Keeping one direction of a positive remainder for a Coulomb-plus-quadratic potential in three dimensions

(a) A particle in three dimensions has H = −∇² + V with V = r²/2 − 16/r (ħ²/2m = 1). E₀ is its lowest energy with angular momentum ℓ = 1. Compare V with a solvable potential, then improve that bound by the Cauchy–Schwarz inequality.
(b) As in (a), with ℓ = 3.

Bounds are rounded outwards (lower ones down, upper ones up). Percentages come from the rounded numbers as printed.

(a) Writing ψ = rYf(r), with Y a spherical harmonic, makes f a radial function in 5 dimensions, with ∇²f = f″ + 4f′/r and weight r⁴.

With the Coulomb potential V₀ = −16/r, H₀ has levels eₙ = −64/(n + 2)². It has φ = e^(−4r) at energy e₀ = −16 and a gap Δ = 80/9 above it. The remainder P = V − V₀ is nonnegative,
  V − V₀ = r²/2 ≥ 0
and dropping it gives E₀ ≥ −16.

Keep instead P ≥ |Pφ⟩⟨Pφ|/⟨P⟩ and H₀ ≥ e₀ + Δ(1 − |φ⟩⟨φ|). Their sum exceeds e₀ by at least the lower eigenvalue δ of a 2 × 2 matrix on the span of φ and Pφ, with trace Δ + ⟨P²⟩/⟨P⟩ and determinant Δ⟨P⟩. Averaging over the normalized φ², ⟨rⁿ⁺¹⟩/⟨rⁿ⟩ = (n + 5)/8, so ⟨r²⟩ = 15/32 and ⟨r⁴⟩ = 105/256. Then
  ⟨P⟩ = ⟨r²/2⟩ = 15/64
  ⟨P²⟩ = ⟨r⁴/4⟩ = 105/1024
  trace = 80/9 + (105/1024)/(15/64) = 1343/144 and determinant = 25/12
so E₀ ≥ −16 + δ = −16 + 1343/288 − √((1343/288)² − 25/12) > −15.77100. From above, φ itself gives E₀ ≤ −16 + 15/64 = −1009/64 < −15.76562.

Take f = (1 − r/4)φ with φ = e^(−15r/4), so that f′/φ = 15r/16 − 4. Averaging over the normalized φ², ⟨rⁿ⁺¹⟩/⟨rⁿ⟩ = 2(n + 5)/15, so ⟨1/r⟩ = 15/8, ⟨r⟩ = 2/3, ⟨r²⟩ = 8/15, ⟨r³⟩ = 112/225 and ⟨r⁴⟩ = 1792/3375. Then
  norm = ⟨r²/16 − r/2 + 1⟩ = 1/30 − 1/3 + 1 = 7/10
  kinetic = ⟨225r²/256 − 15r/2 + 16⟩ = 15/32 − 5 + 16 = 367/32
  potential = ⟨r⁴/32 − r³/4 + r²/2 − r + 8 − 16/r⟩ = 56/3375 − 28/225 + 4/15 − 2/3 + 8 − 30 = −75964/3375
and E₀ ≤ (367/32 − 75964/3375)/(7/10) < −15.77014.

So −15.77100 ≤ E₀ ≤ −15.77014, a gap of 0.0052% of the kinetic energy (16.4). Numerically (uncertified) E₀ ≈ −15.770313. On the same scale the lower bounds −16.00000 and −15.77100 miss it by 1.4% and 0.0042%, and the upper bounds −15.76562 and −15.77014 by 0.029% and 0.0011%. The projection recovers 99.7% of what dropping P lost.

(b) Writing ψ = r³Yf(r), with Y a spherical harmonic, makes f a radial function in 9 dimensions, with ∇²f = f″ + 8f′/r and weight r⁸.

With the Coulomb potential V₀ = −20/r, H₀ has levels eₙ = −100/(n + 4)². It has φ = e^(−5r/2) at energy e₀ = −25/4 and a gap Δ = 9/4 above it. The remainder P = V − V₀ − 15/4 is nonnegative,
  r(V − V₀ − 15/4) = r³/2 − 15r/4 + 4 = (r − 3/2)²(r/2 + 15/16) + (9/16)(r − 11/6)² ≥ 0
and dropping it gives E₀ ≥ −25/4 + 15/4 = −5/2.

Averaging over the normalized φ², ⟨rⁿ⁺¹⟩/⟨rⁿ⟩ = (n + 9)/5, so ⟨1/r²⟩ = 25/56, ⟨1/r⟩ = 5/8, ⟨r⟩ = 9/5, ⟨r²⟩ = 18/5 and ⟨r⁴⟩ = 2376/125. Then
  ⟨P⟩ = ⟨r²/2 − 15/4 + 4/r⟩ = 9/5 − 15/4 + 5/2 = 11/20
  ⟨P²⟩ = ⟨r⁴/4 − 15r²/4 + 4r + 225/16 − 30/r + 16/r²⟩ = 594/125 − 27/2 + 36/5 + 225/16 − 75/4 + 50/7 = 12703/14000
  trace = 9/4 + (12703/14000)/(11/20) = 7507/1925 and determinant = 99/80
so E₀ ≥ −5/2 + δ = −5/2 + 7507/3850 − √((7507/3850)² − 99/80) > −2.152. From above, φ itself gives E₀ ≤ −5/2 + 11/20 = −39/20 = −1.95.

Take f = φ = r^(3/2) e^(−7r/2), so that f′/φ = 3/(2r) − 7/2. Averaging over the normalized φ², ⟨rⁿ⁺¹⟩/⟨rⁿ⟩ = (n + 12)/7, so ⟨1/r²⟩ = 49/110, ⟨1/r⟩ = 7/11 and ⟨r²⟩ = 156/49. Then
  kinetic = ⟨49/4 − 21/(2r) + 9/(4r²)⟩ = 49/4 − 147/22 + 441/440 = 2891/440
  potential = ⟨r²/2 − 16/r⟩ = 78/49 − 112/11 = −4630/539
and E₀ ≤ 2891/440 − 4630/539 < −2.019.

So −2.152 ≤ E₀ ≤ −2.019, a gap of 2.0% of the kinetic energy (6.74). Numerically (uncertified) E₀ ≈ −2.0436. On the same scale the lower bounds −2.500 and −2.152 miss it by 6.8% and 1.6%, and the upper bounds −1.950 and −2.019 by 1.4% and 0.36%. The projection recovers 76% of what dropping P lost.